Relaxation rate of a facilitated spin chain with a softened constraint

In equilibrium the sites of an infinite chain independently hold 0 or 1, with probabilities 9/25 and 16/25. Site i is redrawn at rate 1 if at least one of the sets {i + 1} and {i + 2} holds only 1's, and at rate 1/10 otherwise. Bound the generator's gap Δ.

All bounds are rounded outwards (lower ones down, upper ones up). The percentage width comes from the printed bounds, as does the percentage after “at least”, which is rounded down.

Minus the generator is H = Σhᵢ, where hᵢ = g(1 − average over site i), and the rate g depends on the context, which is written with a dot for that site. Comparison with independent sites gives Δ ≥ 1/10.

On 2 free sites (in parentheses) between fixed ones, the nonzero blocks of H are
(00,01,10,11)00: [[32,−16,−16,0], [−9,169,0,−160], [−9,0,25,−16], [0,−90,−9,99]]/250, characteristic polynomial x(10x − 1)(2500x² − 3000x + 419), eigenvalues 0, 1/10, (30 − √481)/50, (30 + √481)/50
(00,01,10,11)01: [[176,−160,−16,0], [−90,250,0,−160], [−9,0,169,−160], [0,−90,−90,180]]/250, characteristic polynomial x(x − 1)(250x² − 525x + 194), eigenvalues 0, 0.479, 1, 1.62
(00,01,10,11)10 (and 1 more with this spectrum): [[32,−16,−16,0], [−9,25,0,−16], [−9,0,25,−16], [0,−9,−9,18]]/25, eigenvalues 0, 1 (×2), 2

On 3 free sites, the slowest blocks of H are
(000,001,010,011,100,101,110,111)00: [[48,−16,−16,0,−16,0,0,0], [−9,329,0,−160,0,−160,0,0], [−9,0,185,−16,0,0,−160,0], [0,−90,−9,259,0,0,0,−160], [−9,0,0,0,41,−16,−16,0], [0,−90,0,0,−9,259,0,−160], [0,0,−90,0,−9,0,115,−16], [0,0,0,−90,0,−90,−9,189]]/250, eigenvalues 0, 1/10, (30 − √481)/50, 0.223, 1.02, …
(000,001,010,011,100,101,110,111)01: [[192,−160,−16,0,−16,0,0,0], [−90,410,0,−160,0,−160,0,0], [−9,0,329,−160,0,0,−160,0], [0,−90,−90,340,0,0,0,−160], [−9,0,0,0,185,−160,−16,0], [0,−90,0,0,−90,340,0,−160], [0,0,−90,0,−9,0,259,−160], [0,0,0,−90,0,−90,−90,270]]/250, eigenvalues 0, 0.479, 0.593, 1, 1.16, …

A short certificate, checked exactly, is M = 0.2{h₁,h₂} + 0.8{h₂,h₃} + {h₁,h₃} + ΣᵢΣ_P aᵢ(P) g(P) Pᵢ ≥ 0, where h = Σg(P) P, with one projector P for each context:
context | g | a₁, a₂, a₃ | g − Σa
·00 | 1/10 | −0.12, −0.07, 0.01 | 0.28
·01 | 1 | 1.09, −0.55, 0.18 | 0.28
·10 | 1 | 0.1, 0.6, 0.02 | 0.28
·11 | 1 | 0, 0.7, 0.02 | 0.28
The anticommutators have total weight 1 at each distance up to 2, as in H², and farther terms commute and have products ≥ 0. So the translates of M add up to at most H² − 0.28H, and Δ ≥ 0.28.

Upper bounds. A test function Σₓe^(ikx)uₓ gives Δ ≤ f/S, its Dirichlet form over its variance, per site. Below, [w] is 1 where the string w occurs and 0 elsewhere. For u = [0000] at k = 0, f sums probability × rate × |change|² over one direction of each move that contributes: 000(1→0)000 0.001393 × 9/250 × 16; 000(1→0)001 0.002477 × 9/250 × 9; 000(1→0)01 0.006880 × 9/25 × 4; 000(1→0)1 0.01911 × 9/25 × 1; 100(1→0)000 0.002477 × 9/250 × 9; 100(1→0)001 0.004403 × 9/250 × 4; 100(1→0)01 0.01223 × 9/25 × 1; 10(1→0)000 0.006880 × 9/250 × 4; 10(1→0)001 0.01223 × 9/250 × 1; 1(1→0)000 0.01911 × 9/250 × 1. S is the Fourier sum of the covariances at all distances, and both come from unrounded values. The best few distinct bounds from each length of string, with k the best multiple of π/2 or π/3 for each u:
u | mean | covariance at distance 0, 1, … | k | S | f | Δ ≤
[0] | 9/25 | 144/625 | 0 | 144/625 | 0.2035 | 0.884
[00] | 81/625 | 0.113, 0.0299 | 0 | 0.1725 | 0.1697 | 0.984
[10] | 144/625 | 0.177, −0.0531 | π | 0.2835 | 0.2581 | 0.911
[000] | 729/15625 | 0.0445, 0.0146, 0.00387 | 0 | 3977424/48828125 | 3271752/48828125 | 51/62
[100] | 0.0829 | 0.0761, −0.00688, −0.00688 | π/2 | 0.08982 | 0.08714 | 0.971
[0000] | 0.0168 | 0.0165, 0.00576, 0.00189, 0.000502 | 0 | 0.03284 | 0.02635 | 0.803
[00000] | 0.00605 | 0.00601, 0.00214, 0.000747, 0.000246, … | 0 | 0.0124 | 0.0103 | 0.831
[000000] | 0.00218 | 0.00217, 0.000779, 0.000277, 0.0000968, … | 0 | 0.004559 | 0.004003 | 0.879
Optimizing u on 2, 3, 7, 9 sites (2, 4, 64, 256 parameters, 0.7 s) gives Δ ≤ 0.854, 0.719, 0.6373, 0.6343.

Lower bounds. Let εₘ be the least nonzero level of m consecutive terms with the worst fixed boundary. Terms more than 2 apart commute, so their products are ≥ 0, and ‖h‖ ≤ 1. Squaring the block and adding its translates, as Knabe did, then gives Δ ≥ (mεₘ − 2²)/(m − 2), which no length below makes positive. More flexibly, a semidefinite program makes Σᵢⱼhᵢhⱼ/(m − |i − j|) − γΣhᵢ/m + Y⊗1 − 1⊗Y ≥ 0 on the block, where Y acts on the excited states of m − 1 terms, within each class of strings that they connect. Over all translates Y cancels and only distant products are missing, so H² ≥ γH and Δ ≥ γ.
m | largest matrix | εₘ ≥ | that boundary | unknowns in Y | γ | seconds
3 | 8 | 1/10 | …00 | 24 | 0.309 | 0.03
4 | 16 | 1/10 | …00 | 112 | 0.418 | 0.04
5 | 32 | 1/10 | …00 | 480 | 0.525 | 0.2
6 | 64 | 1/10 | …00 | 1984 | 0.611 | 4
7 | 128 | 0.099999 | …00 | 8064 | 0.6304 | 88
8 | 256 | 0.099999 | …00 | – | not run | 0.2

What mattered at m = 6. Each version of that inequality is limited by a worst block state (uncertified), whose products at distance 0, 1, … add up to about the best γ, in units of its energy. With Y = 0 it has ≈0, ≈0, ≈0, ≈0, ≈0, 100% of its energy on successive terms, whereas Y forces equal shares.
version | % of its energy in the leading contexts | products by distance | γ
Y = 0 | ·00: 100 | 0.1000, ≈0, ≈0, ≈0, ≈0, ≈0 | 0.0999
no products beyond distance 2 | ·00: 95, ·01: 3, ·10: 2, the rest: <1 | 0.147, 0.093, 0.070 | 0.309
full | ·00: 53, ·01: 25, ·10: 11, ·11: 11 | 0.522, 0.056, −0.134, 0.065, 0.055, 0.047 | 0.611

So 0.6304 ≤ Δ ≤ 0.6343, a width of 0.61% of the upper bound. The level ε₈ ≤ 0.100001, with ≈0, ≈0, ≈0, ≈0, ≈0, ≈0, ≈0, 100% of its energy on successive terms, lies at least 84% below Δ: the ends put it inside the bulk gap.